Borromean windows of AAABC and its parts, in soft-core wells

Particles move in the three-dimensional continuum at zero total momentum, with H = Σkᵢpᵢ² + gΣxᵢⱼ v(rᵢⱼ), p = −i∇ and v(r) = 2 exp(−(r/0.5)²) − exp(−r²). Here k = ħ²/2m is 1/5 for A, 1 for B and 1 for C, and x is 0 for AA, 1 for AB, 0.85 for AC and 1.7 for BC. Like particles are bosons. For AAB, AAC, ABC, AAAB, AAAC, AABC and AAABC, numbered as written, bound the critical g above which H has negative spectrum. Which can be bound while none of their parts is?

Bounds are rounded outwards (lower ones down, upper ones up), which can only narrow a proved window. The table's ratios come from the printed bounds, and are also rounded outwards.

Counting nodes at zero energy shows that p² + gv first binds at g₀ ∈ [4.1876, 4.1877]. So a pair binds at g₀(kᵢ + kⱼ)/x, which is in [5.025, 5.026] for AB, [5.911, 5.913] for AC and [4.926, 4.927] for BC.
If the kinetic energy T is at least Σaᵢⱼpᵢⱼ², with each pᵢⱼ conjugate to rᵢⱼ, then H ≥ 0 for g ≤ g₀ min(a/x). The naive shares (kᵢ + kⱼ)/(number of bodies − 1) drop each pair's overall motion, and Hall and Post's (kᵢ + kⱼ)(mᵢ + mⱼ)/Σm do not. Better still, take a simplex with squared edges Dᵢⱼ, put (Dⱼₗ − Dᵢₗ)/2Dᵢⱼ of each spectator's pₗ into pᵢⱼ, match T whenever pᵢ = −pⱼ and the rest vanish, and tune D until a is nearly proportional to x. Shares and their equations are exact rationals, used unrounded, and decimals of a/x are rounded down. In the other direction, a trial state has negative energy above g = ⟨T⟩/⟨−Σxv⟩.

AAB. For AB, the naive a/x = 3/5 gives 2.512, and Hall and Post's 0.6545 gives 2.740. Edges D₁₂ = 24 and D₁₃ = 26 give p₁₂ = (p₁ − p₂)/2 and p₁₃ = (p₁ − p₃)/2 + (1/26)p₂. Matching needs
a₁₂ + 0.4260 a₁₃ ≈ 0.4
(1/4) a₁₂ + 1.2899 a₁₃ ≈ 1.2
so T = 0.004 p₁₂² + 0.9295 (p₁₃² + p₂₃²). Now a/x ≥ 0.9295, and nothing binds up to 3.892.

AAC. For AC, the naive a/x = 12/17 gives 2.955, and Hall and Post's 0.7700 gives 3.224. Edges D₁₂ = 24 and D₁₃ = 26 give p₁₂ = (p₁ − p₂)/2 and p₁₃ = (p₁ − p₃)/2 + (1/26)p₂. Matching needs
a₁₂ + 0.4260 a₁₃ ≈ 0.4
(1/4) a₁₂ + 1.2899 a₁₃ ≈ 1.2
so T = 0.004 p₁₂² + 0.9295 (p₁₃² + p₂₃²). Now a/x ≥ 1.093, and nothing binds up to 4.577.

ABC. For AB, AC and BC, the naive a/x = (3/5, 12/17, 10/17) gives 2.463, and Hall and Post's (36/35, 1.210, 0.3361) gives only 1.407. Edges D₁₂ = 36, D₁₃ = 39 and D₂₃ = 48 give p₁₂ = (p₁ − p₂)/2 + (1/8)p₃, p₁₃ = (p₁ − p₃)/2 + (2/13)p₂ and p₂₃ = (p₂ − p₃)/2 + (1/32)p₁. Matching needs
a₁₂ + 0.1198 a₁₃ + 0.2197 a₂₃ ≈ 1.2
(9/64) a₁₂ + a₁₃ + 0.2822 a₂₃ ≈ 1.2
(25/64) a₁₂ + 0.4275 a₁₃ + a₂₃ ≈ 2
so T ≈ 0.8123 p₁₂² + 0.6947 p₁₃² + 1.386 p₂₃². Now a/x ≥ (0.8122, 0.8172, 0.8151), and nothing binds up to 3.401.

AAAB. For AB, the naive a/x = 2/5 gives 1.675, and Hall and Post's 9/20 gives 1.884. Edges D₁₂ = 300 and D₁₄ = 301 give p₁₂ = (p₁ − p₂)/2 and p₁₄ = (p₁ − p₄)/2 + (1/602)(p₂ + p₃). Matching needs
(3/2) a₁₂ + 0.4967 a₁₄ ≈ 0.4
(1/2) a₁₂ + 1.5033 a₁₄ ≈ 1.2
so T ≈ 0.002647 (p₁₂² + p₁₃² + p₂₃²) + 0.7973 (p₁₄² + p₂₄² + p₃₄²). Now a/x ≥ 0.7973, and nothing binds up to 3.338.

AAAC. For AC, the naive a/x = 8/17 gives 1.970, and Hall and Post's 9/17 gives 2.216. Edges D₁₂ = 300 and D₁₄ = 301 give p₁₂ = (p₁ − p₂)/2 and p₁₄ = (p₁ − p₄)/2 + (1/602)(p₂ + p₃). Matching needs
(3/2) a₁₂ + 0.4967 a₁₄ ≈ 0.4
(1/2) a₁₂ + 1.5033 a₁₄ ≈ 1.2
so T ≈ 0.002647 (p₁₂² + p₁₃² + p₂₃²) + 0.7973 (p₁₄² + p₂₄² + p₃₄²). Now a/x ≥ 0.9380, and nothing binds up to 3.927.

AABC. For AB, AC and BC, the naive a/x = (2/5, 8/17, 0.3921) gives 1.641, and Hall and Post's (3/5, 12/17, 0.1960) gives only 0.820. Edges D₁₂ = 57, D₁₃ = 68, D₁₄ = 74 and D₃₄ = 86 give p₁₂ = (p₁ − p₂)/2, p₁₃ = (p₁ − p₃)/2 + (11/136)p₂ + (3/34)p₄, p₁₄ = (p₁ − p₄)/2 + (17/148)p₂ + (9/74)p₃ and p₃₄ = (p₃ − p₄)/2 + (3/86)(p₁ + p₂). Matching needs
a₁₂ + 0.3513 a₁₃ + 0.2967 a₁₄ ≈ 0.4
(1/4) a₁₂ + 1.3374 a₁₃ + 0.1432 a₁₄ + 0.2163 a₃₄ ≈ 1.2
(1/4) a₁₂ + 0.1696 a₁₃ + 1.3781 a₁₄ + 0.2861 a₃₄ ≈ 1.2
0.6920 a₁₃ + 0.7728 a₁₄ + a₃₄ ≈ 2
so T ≈ 0.003847 p₁₂² + 0.6565 (p₁₃² + p₂₃²) + 0.5579 (p₁₄² + p₂₄²) + 1.114 p₃₄². Now a/x ≥ (0.6565, 0.6563, 0.6555), and nothing binds up to 2.744.

AAABC. For AB, AC and BC, the naive a/x = (3/10, 6/17, 5/17) gives 1.231, and Hall and Post's (0.4235, 0.4982, 0.1384) gives only 0.579. Edges D₁₂ = 55, D₁₄ = 61, D₁₅ = 66 and D₄₅ = 73 give p₁₂ = (p₁ − p₂)/2, p₁₄ = (p₁ − p₄)/2 + (3/61)(p₂ + p₃) + (7/122)p₅, p₁₅ = (p₁ − p₅)/2 + (1/12)(p₂ + p₃) + (1/11)p₄ and p₄₅ = (p₄ − p₅)/2 + (5/146)(p₁ + p₂ + p₃). Matching needs
(3/2) a₁₂ + 0.4065 a₁₄ + (25/72) a₁₅ ≈ 0.4
(1/2) a₁₂ + 1.6032 a₁₄ + 0.1675 a₁₅ + 0.2169 a₄₅ ≈ 1.2
(1/2) a₁₂ + 0.1960 a₁₄ + (121/72) a₁₅ + 0.2854 a₄₅ ≈ 1.2
0.9320 a₁₄ + 1.0475 a₁₅ + a₄₅ ≈ 2
so T ≈ 0.001005 (p₁₂² + p₁₃² + p₂₃²) + 0.5671 (p₁₄² + p₂₄² + p₃₄²) + 0.4838 (p₁₅² + p₂₅² + p₃₅²) + 0.9647 p₄₅². Now a/x ≥ (0.5671, 0.5691, 0.5674), and nothing binds up to 2.374.

Sums of correlated Gaussians (their number and time in brackets) give upper bounds. The last column is the critical g relative to the g at which one of the cluster's pairs first binds, so it is at most 1.
cluster | critical g ≥ | ≤, small basis | ≤, large basis | ratio
AAB | 3.892 | 4.544 (8, 0.1 s) | 4.522 (32, 1.1 s) | [0.774, 0.900]
AAC | 4.577 | 5.346 (8, 0.2 s) | 5.320 (32, 1.3 s) | [0.774, 0.901]
ABC | 3.401 | 4.163 (8, 0.1 s) | 4.072 (32, 0.7 s) | [0.690, 0.827]
AAAB | 3.338 | 4.106 (6, 0.3 s) | 4.081 (28, 4.0 s) | [0.664, 0.813]
AAAC | 3.927 | 4.831 (6, 0.3 s) | 4.802 (28, 3.7 s) | [0.664, 0.813]
AABC | 2.744 | 3.505 (10, 0.4 s) | 3.457 (48, 5.8 s) | [0.556, 0.702]
AAABC | 2.374 | 3.122 (6, 0.6 s) | 3.066 (28, 10 s) | [0.481, 0.623]
AAB is bound with no bound part for 4.522 < g ≤ 5.025. AAC is bound with no bound part for 5.320 < g ≤ 5.911. ABC is bound with no bound part for 4.072 < g ≤ 4.926. AAAB has negative spectrum before any pair does, but AAB is only excluded up to 3.892, so which of them binds first is undecided. AAAC has negative spectrum before any pair does, but AAC is only excluded up to 4.577, so which of them binds first is undecided. AABC has negative spectrum before any pair does, but ABC is only excluded up to 3.401, so which of them binds first is undecided. AAABC has negative spectrum before any pair does, but AABC is only excluded up to 2.744, so which of them binds first is undecided.